TM gap above band 1 of a rectangular photonic crystal of square rods, with plane group p2mm

Light in the plane of an infinite crystal obeys −∇²E = (2πν)² εE, for the field perpendicular to the plane, where ν is 1 over the vacuum wavelength. The cell is spanned by perpendicular vectors of lengths 1 and 1.5. With centres in fractional coordinates, ε = 12 in a square of side 0.6 (parallel to the axes) centred at (0, 1/2); and ε = 1 elsewhere. Bound max ν₁(k) and min ν₂(k) over the Brillouin zone.

Bounds, including that on |k|, are rounded outwards (lower ones down, upper ones up). So are the percentages that bound gap/midgap, which come from the printed bounds on ν.

Wave vectors are listed in the reciprocal basis, so exp(2πi G·r) is periodic for integers G = (h, j), and |G|² = h² + (4/9)j². The squares fill f = 0.6²/1.5 ≈ 0.2400 of the cell. So ε has mean 3.640 and Fourier coefficients 11 × f F S, where F is the product of sin x/x at x = π × side × each Cartesian component of G, and S is the mean of exp(−2πi G·r) over the centres. These are the first few, with each entry calculated from unrounded values:

G | G² | F | S | coefficient
(0, 1) | 4/9 | 0.757 | −1 | −1.998
(1, 0) | 1 | 0.505 | 1 | 1.332
(1, 1) | 13/9 | 0.382 | −1 | −1.008
(0, 2) | 16/9 | 0.234 | 1 | 0.617
(1, 2) | 25/9 | 0.118 | 1 | 0.312
(2, 0) | 4 | −0.156 | 1 | −0.412
(0, 3) | 4 | −0.156 | −1 | 0.412

Write [g] for a function's matrix in the kept plane waves. Ritz's method, with [ε], gives upper bounds. By Cauchy–Schwarz, multiplication by a positive g is at least the operator that is [1/g]⁻¹ on those waves and 0 on the rest. Apply that to g = c − ε, with a constant c > 12. The omitted waves then decouple and see ε = c. So replacing [ε] by c − [1/g]⁻¹ gives lower bounds, so long as each omitted wave has |k + G|² ≥ cν².

For example, at k = (0, 1/2) keep the two waves with |k + G|² = 1/9, the next having 1. The better standing wave puts 0.2400 + 0.1816 of its square in the squares, so ν₁² ≤ (1/9)/(0.4216×12 + 0.5784×1), or ν₁ ≤ 0.141. For ν = 0.133, c ≈ 56.53, and the replacement's larger eigenvalue is c − 1/(0.4216×0.022457 + 0.5784×0.018008) ≈ 6.238, at most |k|²/ν² ≈ 6.281. So ν₁ ≥ 0.133 there.

Symmetry and time reversal leave 1/4 of the zone, a quadrilateral with corners Γ = (0, 0), Y = (0, 1/2), X = (1/2, 0) and S = (1/2, 1/2). There |k| ≤ 0.601, so c = (least omitted |G| − 0.601)²/0.35², rounded down, serves up to ν = 0.35. Where a coarse search puts the edges:

waves | next G² | c | ν₁ at S | ν₂ at Y | time
15 | 4 | 15.9 | [0.193, 0.205] | [0.214, 0.243] | 6 ms
47 | 97/9 | 58.7 | [0.20292, 0.20388] | [0.2376, 0.2402] | 10 ms
133 | 256/9 | 182 | [0.20364, 0.20382] | [0.23950, 0.23994] | 43 ms
349 | 676/9 | 531 | [0.203767, 0.203803] | [0.239801, 0.239888] | 0.4 s

With 349 waves, the symmetry points and corners have:

k | vacuum ν² | ν₁ | ν₂
Γ | 0, 4/9 (×2) | [0.000, 0.001] | [0.323, 0.324]
Y | 1/9 (×2) | [0.135, 0.136] | [0.239, 0.240]
X | 1/4 (×2) | [0.194, 0.195] | [0.280, 0.282]
S | 13/36 (×4) | [0.203, 0.204] | [0.294, 0.295]

The quadratic form is convex in k. So on a triangle, the top Ritz value in the centre's lowest state is greatest at a corner, and bounds ν₁ from above. Five triangles give ν₁ ≤ 0.2353:

corners | its ν there
Γ, Y, (1/4, 1/4) | 0.0311, 0.1629, 0.1481
Γ, X, (1/4, 1/4) | 0.0467, 0.2353, 0.1452
(1/4, 1/4), Y, (1/4, 1/2) | 0.1518, 0.1415, 0.1730
(1/4, 1/4), (1/4, 1/2), S | 0.1616, 0.1698, 0.2261
(1/4, 1/4), X, S | 0.1655, 0.2070, 0.2262

For ν₂, take the lower-bound form, replace it by its tangent in k at the centre, and add a large penalty, of rank one, on its own lowest state there. The least eigenvalue is then at most ν₂², and concave in k, so it's least at a corner. Five triangles give ν₂ ≥ 0.2062:

corners | its ν there
Γ, (0, 1/4), (1/4, 1/4) | 0.3178, 0.2763, 0.2934
Γ, X, S | 0.2698, 0.2496, 0.2527
(0, 1/4), Y, (1/4, 1/4) | 0.2751, 0.2120, 0.2940
(1/4, 1/4), Y, (1/4, 1/2) | 0.2958, 0.2062, 0.2747
(1/4, 1/4), (1/4, 1/2), S | 0.2912, 0.2764, 0.2729

Now bisect the worst cell repeatedly, each half keeping its parent's bound if that is better.

triangles | max ν₁ ≤ | min ν₂ ≥ | gap/midgap ≥ | time
2 + 2 | 0.2651 | 0.1909 | not proved | 0.2 s
5 + 5 | 0.2353 | 0.2062 | not proved | 0.5 s
20 + 20 | 0.2074 | 0.2395 | 14.3% | 2.5 s
80 + 80 | 0.2039 | 0.2398 | 16.1% | 10 s

So 0.2039 < ν < 0.2398 has no TM mode. Conversely ν₁ ≥ 0.203767 at S and ν₂ ≤ 0.239888 at Y, which encloses both edges and limits the ratio to 16.3%. Before rounding, the cutoff's uncertainty in those two levels makes up nearly all of the enclosures' combined width. Those two Ritz states hold 97% and 62% of their electric energy where ε = 12.

TE modes fill this gap: band 1 runs from 0 at Γ to above 0.318 at S.

With 147 waves and other sizes:

side | max ν₁ | min ν₂
0.51 | [0.218, 0.220] | [0.270, 0.272]
0.57 | [0.208, 0.209] | [0.249, 0.251]
0.63 | [0.199, 0.200] | [0.229, 0.230]
0.69 | [0.193, 0.194] | [0.210, 0.212]

Raising ε anywhere lowers every frequency, so 0.209 < ν < 0.229 stays free of TM modes even if each side errs independently by up to 0.03.